The 4pσ level of NeN¹⁶⁺ at R = 1.5 bohr

An electron in ℝ³ has H = −½Δ − 10/r_A − 7/r_B in atomic units, with A and B fixed 1.5 apart. In ξ = (r_A+r_B)/1.5 and η = (r_B−r_A)/1.5, 4pσ has axial angular momentum m = 0, 2 nodes in ξ and one node in η. We enclose the 4pσ eigenvalue E.

Bounds are rounded outwards (lower ones down, upper ones up). Gaps and percentages come from the printed numbers, unless stated otherwise.

At R = 0 the level is the 4p state of charge 17, at −289/32. 3sσ and 4pσ never cross, so at large R they end at −50/9 (n = 3 on A) and −25/8 (n = 4 on A), 4pσ with parabolic numbers n₁ = 2, n₂ = 1.

With E = −(8/9)p², 2r_Ar_B(H−E) splits into
X = −∂(ξ²−1)∂ + p²(ξ²−1) − 25.5ξ on ξ > 1 and Y = −∂(1−η²)∂ + p²(1−η²) − 4.5η on |η| < 1.
Let α be X's third eigenvalue, and β Y's second. Both grow with p, and they cancel at the p of 4pσ. So any p and λ with α ≥ λ ≥ −β prove E ≥ −(8/9)p², and the reverse inequalities prove the reverse.

For a lower bound take p = 2.76 and λ = −7.2, and put ν = 25.5/2p = 425/92 and x = 5.52(ξ−1). Expand in Laguerre functions, f = e^(−x/2) Σ cₖLₖ(x). X is the diagonal 11.04(k+1/2) − ν(ν−1) − 25.5, plus D†D with D = x d/dx + x/2 − 333/92. D†D is a sum of squares that link neighbouring k. Dropping the squares that reach k ≥ 4 can only lower X + 7.2. It leaves a diagonal tail ≥ 14.6 and this form, exact in the proof and rounded here:
−29.50c₀² − 18.46c₁² − 7.421c₂² + 3.619c₃² + (3.620c₀ + c₁)² + (2.620c₁ + 2c₂)² + (1.620c₂ + 3c₃)².
Gaussian elimination, here and below on the exact form, gives the pivots −16.4 (c₀), −9.80 (c₁), 2.00 (c₂), 0.834 (c₃). Each negative one counts an eigenvalue under λ, and with 2 negative pivots, α ≥ −7.2.

On series Σ (2l+1)uₗPₗ(η) of Legendre polynomials, Y − 7.2 has the form Σ [(2l+1)(l²+l−11.7)uₗ² + 4.5(l+1)(uₗ−uₗ₊₁)² + 7.6176(l+1)(l+2)(uₗ−uₗ₊₂)²/(2l+3)]. Dropping the squares that reach l ≥ 5 leaves a tail ≥ 18.3 and this symmetric 5×5 band matrix:
l | diagonal | to l+1 | to l+2 | pivot
0 | −2.122 | −4.5 | −5.078 | −2.12
1 | −6.459 | −9 | −9.141 | 3.09
2 | 12.14 | −13.5 | −13.06 | 23.3
3 | 42.74 | −18 | – | 12.7
4 | 105.8 | – | – | 58.2
With one negative pivot, β ≥ 7.2 and E ≥ −(8/9)(2.76)² ≥ −6.772.

For an upper bound keep every square, but set the coefficients with k ≥ 4 or l ≥ 5 to zero, which can only raise α and β. At p = 2.74, λ = −7.4 and ν = 1275/274, X + 7.4 gives
−29.62c₀² − 18.66c₁² − 7.700c₂² + 3.260c₃² + (3.653c₀ + c₁)² + (2.653c₁ + 2c₂)² + (1.653c₂ + 3c₃)² + (0.6533c₃)²,
with pivots −16.3 (c₀), −9.80 (c₁), 1.91 (c₂), −0.212 (c₃), so α < −7.4. Y − 7.4 gives Σ [(2l+1)(l²+l−11.9)uₗ² + 4.5(l+1)(uₗ−uₗ₊₁)² + 7.5076(l+1)(l+2)(uₗ−uₗ₊₂)²/(2l+3)]:
l | diagonal | to l+1 | to l+2 | pivot
0 | −2.395 | −4.5 | −5.005 | −2.39
1 | −7.191 | −9 | −9.009 | 1.26
2 | 10.88 | −13.5 | −12.87 | 21.2
3 | 57.89 | −18 | – | −11.6
4 | 146.7 | – | – | 190
With 2 negative pivots, β < 7.4 and E < −6.673.

Keeping N Laguerre and L Legendre terms, and tuning p, gives these bounds on E. The spreads are the distances between the two bounds on α, and on β, at the true p.
N | L | α spread | β spread | lower | upper | gap/(−E) | time
0 | 0 | – | – | −12.0 | none | – | 5 ms
4 | 3 | 0.04 | 2 | −7.21 | −6.63 | 8.7% | 7 ms
4 | 5 | 0.04 | 0.1 | −6.731 | −6.691 | 0.60% | 6 ms
5 | 7 | 0.0001 | 0.0007 | −6.69924 | −6.69904 | 0.0030% | 7 ms
6 | 9 | 2×10⁻⁶ | 1×10⁻⁶ | −6.69906431 | −6.69906361 | 1.0×10⁻⁵% | 7 ms
8 | 11 | 3×10⁻⁹ | 8×10⁻¹⁰ | −6.69906380457 | −6.69906380364 | 1.4×10⁻⁸% | 7 ms
The first row, with no squares, solves 10p + 12.75/p − 162.5625/p² = 28. With long cuts but one whole group of squares omitted, the bound is −8.72 without 4.5(1−η) (30% too low), −8.29 without D†D (24% too low) and −8.12 without p²(1−η²) (21% too low).

Uncertified, the eigenfunctions of X and Y for 4pσ have ⟨ξ⟩ = 1.891, ⟨ξ²⟩ = 4.247, ⟨η⟩ = −0.462 and ⟨η²⟩ = 0.463. So ⟨1/r_A⟩ = (4/3)(1.891 − 0.462)/(4.247 − 0.463) = 0.504, ⟨1/r_B⟩ = (4/3)(1.891 + 0.462)/(4.247 − 0.463) = 0.829. Their unrounded values give ⟨−½Δ⟩ = 4.14 and, by the virial theorem, dE/dR = 1.7.

Going through the united atom's n = 4 shell, cuts that reach a gap of 0.01% before rounding give:
level | ξ, η nodes | p | N | L | E
4sσ | 3, 0 | 2.5 | 5 | 7 | [−5.3726, −5.3720]
4pσ | 2, 1 | 2.7 | 5 | 7 | [−6.6993, −6.6990]
4pπ | 2, 0 | 2.5 | 5 | 6 | [−5.7616, −5.7612]
4dσ | 1, 2 | 3.3 | 4 | 8 | [−9.8865, −9.8856]
4dπ | 1, 1 | 2.9 | 4 | 7 | [−7.5027, −7.5024]
4dδ | 1, 0 | 2.7 | 4 | 6 | [−6.2769, −6.2767]
4fσ | 0, 3 | 3.9 | 3 | 10 | [−13.492, −13.491]
4fπ | 0, 2 | 3.4 | 3 | 8 | [−10.081, −10.080]
4fδ | 0, 1 | 3.0 | 3 | 7 | [−8.0449, −8.0447]
4fφ | 0, 0 | 2.8 | 3 | 5 | [−6.8316, −6.8312]
This proves 4fσ < 4fπ < 4dσ < 4fδ < 4dπ < 4fφ < 4pσ < 4dδ < 4pπ < 4sσ.